Stability against breakup of an exciton on a neutral donor with hole mass 1 and electron mass 3 in a plane

Four point charges move in a continuous plane, with H = Σ pᵢ²/2mᵢ + Σᵢ<ⱼ qᵢqⱼ/rᵢⱼ and ħ = 1. Particles 1 to 4 have charges +1, −1, −1, +1 and masses ∞, 3, 3, 1. E is the bottom of the spectrum, with identical particles symmetric in space. Labels such as 12 name groups of particles. Is there a bound state, and by how much?

All bounds are rounded outwards (lower ones down, upper ones up), with T and the required −V rounded up. Percentages come from the printed numbers and, except the first trial function's, are rounded down.

By the HVZ theorem the continuum starts at the lowest breakup into two fragments. A trial energy proves binding only against lower bounds on those. A fragment with no attraction counts as 0, and a pair with attraction −g/r and ν = 1/mᵢ + 1/mⱼ has −2g²/ν. Triples are bounded below by a verified local energy (Barta) or by their pairs. Upper bounds come from Gaussians or from their own breakups. Rounded outwards:
12, 13: g = 1, ν = 1/3, energy −6
24, 34: g = 1, ν = 4/3, energy −1.5
123: [−6.7671, −6.7207], at least 12% below its pair 12
124, 134: [−6.0153, −6.0000], not shown to be below its pair 12
234: [−1.7412, −1.7306], at least 15% below its pair 24

The breakups, up to symmetry, are:
fragments | their charges | energy
12 + 34 | 0, 0 | −7.5
123 + 4 | −1, +1 | [−6.7671, −6.7207]
124 + 3 | +1, −1 | [−6.0153, −6.0000]
234 + 1 | −1, +1 | [−1.7412, −1.7306]
14 + 23 | +2, −2 | 0
The lowest is 12 + 34.

A first trial function is exp(−Σ aᵢⱼrᵢⱼ²), with a₁₂ = a₁₃ = 6.0, a₂₄ = a₃₄ = 0.41 and the rest zero. Its kinetic energy is Σaν ≈ (2 × 6.0 × 1/3 + 2 × 0.41 × 4/3) ≈ 5.09. Each ⟨1/r⟩ is √(2π/Ω), where Ω is the pair's resistance in a network of conductances aᵢⱼ: Ω₁₂ = Ω₁₃ = 0.1613, Ω₁₄ = 1.303, Ω₂₃ = 0.3120, Ω₂₄ = Ω₃₄ = 1.298. The potential energy is −2 × 6.241 + 2.196 + 4.488 − 2 × 2.200 ≈ −10.20. The total, about −5.11, is 32% short of −7.5000.

Sums of such Gaussians, symmetrized and with every aᵢⱼ locally optimized as a random search adds terms, under a growing cap on their widths, give in ball arithmetic the upper bounds U. Margins are relative, and rounded down.
Gaussians | U | margin below −7.5000 | seconds
1 | −6.42 | −14.4% | 0.02
3 | −7.66 | 2.13% | 0.07
8 | −8.12 | 8.26% | 0.3
20 | −8.2826 | 10.4% | 1.1
60 | −8.3147 | 10.8% | 3.1
200 | −8.3175 | 10.9% | 13

U first passes −7.5000 with three Gaussians. The system is bound, by at least 0.817. A separate splitting of H into triples gives E ≥ −9.300, so the binding energy is at most 1.80.

In the last trial state (⟨1/r⟩ is rounded so as to raise the energy, and ⟨r⟩ is uncertified):
pairs | qᵢqⱼ | ⟨1/r⟩ | ⟨r⟩ | ⟨r⟩ of the pair alone
12, 13 | −1 | 8.6439 | 0.272 | 0.167
14 | +1 | 2.4113 | 0.687 | –
23 | +1 | 3.7311 | 0.436 | –
24, 34 | −1 | 2.7446 | 0.681 | 0.667
Its potential energy is thus V ≤ −16.634, and its kinetic energy is found to be T ≤ 10.617/m₂ + 10.617/m₃ + 1.2399/m₄. For other masses the same state, best dilated, gives E ≤ −V²/(4T). That proves binding if it's below each breakup whose fragments don't have opposite charges, since a 1/r tail binds any that do. For example:
change | T | E ≤ | those breakups ≥ | verdict
m₂ × 0.5 | 11.857 | −5.833 | −7.200 (13 + 24) | undecided
m₂ × 0.9 | 8.7112 | −7.940 | −7.460 (13 + 24) | bound
m₂ × 1.1 | 7.9962 | −8.650 | −8.100 (12 + 34) | bound
m₂ × 2 | 6.5484 | −10.563 | −13.500 (12 + 34) | undecided
m₄ × 0.5 | 9.5578 | −7.237 | −6.858 (12 + 34) | bound
m₄ × 0.9 | 8.4557 | −8.180 | −7.385 (12 + 34) | bound
m₄ × 1.1 | 8.2052 | −8.430 | −7.610 (12 + 34) | bound
m₄ × 2 | 7.6980 | −8.985 | −8.400 (12 + 34) | bound
m₂ and m₃ × 0.5 | 15.396 | −4.492 | −4.200 (12 + 34) | bound
m₂ and m₃ × 0.9 | 9.1044 | −7.597 | −6.860 (12 + 34) | bound
m₂ and m₃ × 1.1 | 7.6745 | −9.013 | −8.135 (12 + 34) | bound
m₂ and m₃ × 2 | 4.7789 | −14.474 | −13.715 (12 + 34) | bound
At the original masses it's enough that −V ≥ 15.797 > √(4 × 8.3179 × 7.5000). The repulsions add up to at most 6.143 and can only raise thresholds, so they could all be 13% stronger.